Quantum Max Cut on a 3-regular bipartite graph with 10 vertices and 15 edges, with weights

On 10 qubits, hᵢⱼ = (1 − SWAPᵢⱼ)/2 projects on a singlet. Bound the top eigenvalue λ of Σ w hᵢⱼ over the 15 edges:
w = 2 on 1–4, 2–3, 5–6, 7–10, 8–9
w = 1 on 1–2, 1–6, 2–9, 3–4, 3–8, 4–5, 5–10, 6–7, 7–8, 9–10

Bounds are rounded outwards (lower ones down, upper ones up). Percentages come from the printed bounds, and the share of λ that the matching achieves is rounded down.

Any state's score bounds λ from below. A maximum cut, {1,3,5,7,9} | {2,4,6,8,10}, takes every edge, and scores 20/2 as a product state. Singlets on the matching 1–4, 2–3, 5–6, 7–10, 8–9 leave 1/4 on the other edges, and score 10 + 10/4 = 12.5.

From above, a star of d edges has Σh ≤ (d+1)/2, so the positive parts of 2⟨h⟩ − 1 form a fractional matching. Its dual, yᵢ + yⱼ ≥ w with y = 2 on {4,8} and 1 on {2,3,5,6,7,10} (0 elsewhere), gives λ ≤ (20 + 10)/2 = 15.

Squares of Hermitian operators are nonnegative, and expand by h² = h and {hᵢⱼ, hᵢₖ} = (hᵢⱼ + hᵢₖ − hⱼₖ)/2. Images are under the 20 symmetries generated by (2 6)(3 5)(7 9)(8 10) and (1 2)(3 4)(5 8)(6 9)(7 10).
  (9 − 3(h₁,₂ + h₁,₆) − 7h₁,₄)² = 81 − 30(h₁,₂ + h₁,₆) − 56h₁,₄ − 10.5(h₂,₄ + h₄,₆) − 4.5h₂,₆, weight 1, 10 images
  (10 − 3(h₁,₂ + h₁,₆) − 8h₁,₄)² = 100 − 34.5(h₁,₂ + h₁,₆) − 72h₁,₄ − 12(h₂,₄ + h₄,₆) − 4.5h₂,₆, weight 1, 10 images
The weighted sum is ≥ 0, with constant 10×81 + 10×100 = 1810. Dropping non-edges, each coefficient of −h should reach 129w:
  10 edges like 1–2: 2×30 + 2×34.5 = 129
  1–4, 2–3, 5–6, 7–10, 8–9: 2×56 + 2×72 = 256, short by 2 each
Since h ≤ 1, λ ≤ (1810 + 10)/129 < 14.1086.

Diagonalization certifies 13.61816 ≤ λ ≤ 13.61817. Measured from the lower end, the stars are 10% off and these squares 3.6%. At level k of a hierarchy, a semidefinite program finds the best sum of squares of degree-k polynomials in Paulis or swaps:
  Pauli level 1 (5 moments): λ ≤ 20.0001, 47% off
  swap level 1 (51 moments): λ ≤ 13.6631, 0.33% off
  Pauli level 2 (51 moments): λ ≤ 13.6299, 0.086% off
  swap level 1 plus products of two edges (180 moments, 0.2 s): λ ≤ 13.61817, <0.001% off

Uncertified ⟨h⟩ at swap level 1 (in brackets, the top eigenstate), for one edge of each symmetry class: 0.50 (0.48) on 1–2, 0.87 (0.88) on 1–4.

Total spin 5 scores 0. For each lower total spin S, the top eigenvalue, and its bound from swap level 1 with ⟨hS²⟩ = S(S+1)⟨h⟩ imposed:
  S = 4, irrep [9,1], dimension 10 − 1 = 9: 4; bound 4.082
  S = 3, irrep [8,2], dimension 45 − 10 = 35: x/2 ≈ 7.557, where x⁴ − 34x³ + 388x² − 1712x + 2448 = 0; bound 7.949
  S = 2, irrep [7,3], dimension 120 − 45 = 75: 10.337; bound 10.890
  S = 1, irrep [6,4], dimension 210 − 120 = 90: 12.299; bound 12.753
  S = 0, irrep [5,5], dimension 252 − 210 = 42: 13.618; bound 13.664
Only S = 0 has a bound reaching λ.

By the printed squares alone, the matching achieves 12.5/14.1086 ≥ 88.5% of λ.